Closed-walk bounds for the Γ-matrix Kitaev model on the plaquette square lattice, K = (1, 2)

Spins 3/2, each with five anticommuting Hermitian matrices Γ that square to 1, sit on the infinite plaquette square lattice. Its 2D cell has four sites (A1 to A4), and A2(0,−1) is A2 shifted by (0,−1) cells. Each cell's eight bonds form two symmetry classes:
class 1, K₁ = 1: A1–A2, A1–A4, A2–A3, A3–A4 (making squares)
class 2, K₂ = 2: A1–A2(0,−1), A1–A4(−1,0), A2–A3(−1,0), A3–A4(0,1) (making squares)
A site uses a different Γ for each of its bonds in H = Σ K ΓᵢΓⱼ. Bound the ground-state energy per site, e, without assuming a flux sector.

Bounds are rounded outwards (lower ones down, upper ones up), and any percentage after “over” down. Gaps come from the printed bounds.

Kitaev's mapping turns H into free Majorana fermions with conserved bond signs uᵢⱼ = −uⱼᵢ = ±1. For the best signs, e = −⟨|ε|⟩/2, averaged over the eigenvalues ε of Mᵢⱼ = iKuᵢⱼ. Row sums show |ε| ≤ 6. The moments μₙ = ⟨εⁿ⟩ count closed walks, and odd loops cancel against their reverses. Let w₁, w₂, w₃, w₄, w₅ be the mean product of iu around these loops, from −1 (π flux) to 1:
w₁: A1–A2(0,−1)–A3(−1,−1)–A4(−1,0), one square a cell
w₂: A1–A2–A3(−1,0)–A4(−1,0), two squares a cell
w₃: A1–A2–A3–A4, one square a cell
w₄: A1–A4–A3(0,−1)–A2(0,−1)–A3(−1,−1)–A4(−1,0), four hexagons a cell
w₅: A1–A4–A3–A2–A3(−1,0)–A4(−1,0), four hexagons a cell
With ΣK² = 10 at A1,
  μ₂ = 10
  μ₄ = 166 + 32w₁ + 16w₂ + 2w₃
  μ₆ = 3220 + 1152w₁ + 720w₂ + 108w₃ + 192w₄ + 48w₅
  μ₈ = 68232 + 33792w₁ + 24480w₂ + 4152w₃ + 11776w₄ + 3136w₅ + 3104v
where −1 ≤ v ≤ 1 averages the 36 further loops a cell that 8 steps can trace.

Cauchy–Schwarz gives e ≥ −√μ₂/2 ≥ −1.5812. An even polynomial that touches t = |ε| from above at 3 and 4 uses more:
  8784 + 2245t² − 62t⁴ + t⁶ − 8232t = (t − 3)²(t − 4)²(61 + 14t + t²) ≥ 0.
Averaging gives 8232⟨|ε|⟩ ≤ 24162 − 832w₁ − 272w₂ − 16w₃ + 192w₄ + 48w₅, which is at most 25522, at w₁ = −1, w₂ = −1, w₃ = −1, w₄ = 1 and w₅ = 1. So e ≥ −1823/1176 > −1.5502.

For a trial sector, take u = 1 along each bond as listed, but −1 on A1–A4 and A2–A3, repeated in every cell. Then w₁ = −1, w₂ = −1, w₃ = −1, w₄ = 1 and w₅ = 1, and this sector has μ₄ = 116 and μ₆ = 1480. Hölder's inequality gives e ≤ −√(μ₂³/μ₄)/2 ≤ −1.4680, and polynomials under |ε| of degree 8, 12 and 60 give −1.5314, −1.5420 and −1.5447. An uncertified band sum is −1.5447.

Any even polynomial above |ε| on [0, 6] bounds e from below once every loop is given its worst flux. A linear program picks one of each degree, and Sturm's theorem checks it. The last two columns describe the uncertified optimum, and like the gap they use the loop relations.
degree | loop types | e ≥ | with loop relations | relative gap to −1.5447 | touches at t | w₁, w₂, w₃, w₄
2 | 0 | −1.5812 | −1.5812 | 2.4% | 3.2 | –
4 | 3 | −1.5657 | −1.5657 | 1.4% | 3.1, 6.0 | −1, −1, −1
6 | 5 | −1.5482 | −1.5478 | 0.20% | 2.4, 3.7 | −1, −1, −1, 1
8 | 15 | −1.5482 | −1.5469 | 0.14% | 2.4, 3.7, 6.0 | −1, −1, −1, 1
10 | 43 | −1.5482 | −1.5451 | 0.026% | 2.0, 3.2, 4.0 | −1, −1, −1, 1
12 | 181 | −1.5482 | −1.5450 | 0.019% | 2.0, 3.1, 4.0, 6.0 | −1, −1, −1, 1
Loops of types 2 and 3 merge into one of type 5, whose sign is their product. That relation requires −w₂ + w₃ + w₅ ≤ 1. Without the relations, the optimum at degree 6 has w₂ = −1, w₃ = −0.28 and w₅ = 1, which makes the left side 1.72.

The best lower bound is the table's entry for degree 12 with loop relations, from a separate polynomial that isn't printed. So −1.5450 ≤ e ≤ −1.5447. At degree 12 with the loop relations, w₁ ≥ −0.99 would force e ≥ −1.5441, so over 99% of those squares have π flux; and w₂ ≥ −0.98 would force e ≥ −1.5443, so over 99% of those squares have π flux; and w₃ ≥ −0.85 would force e ≥ −1.5445, so over 92% of those squares have π flux. Only w₁, w₂ and w₃ were tested in this way.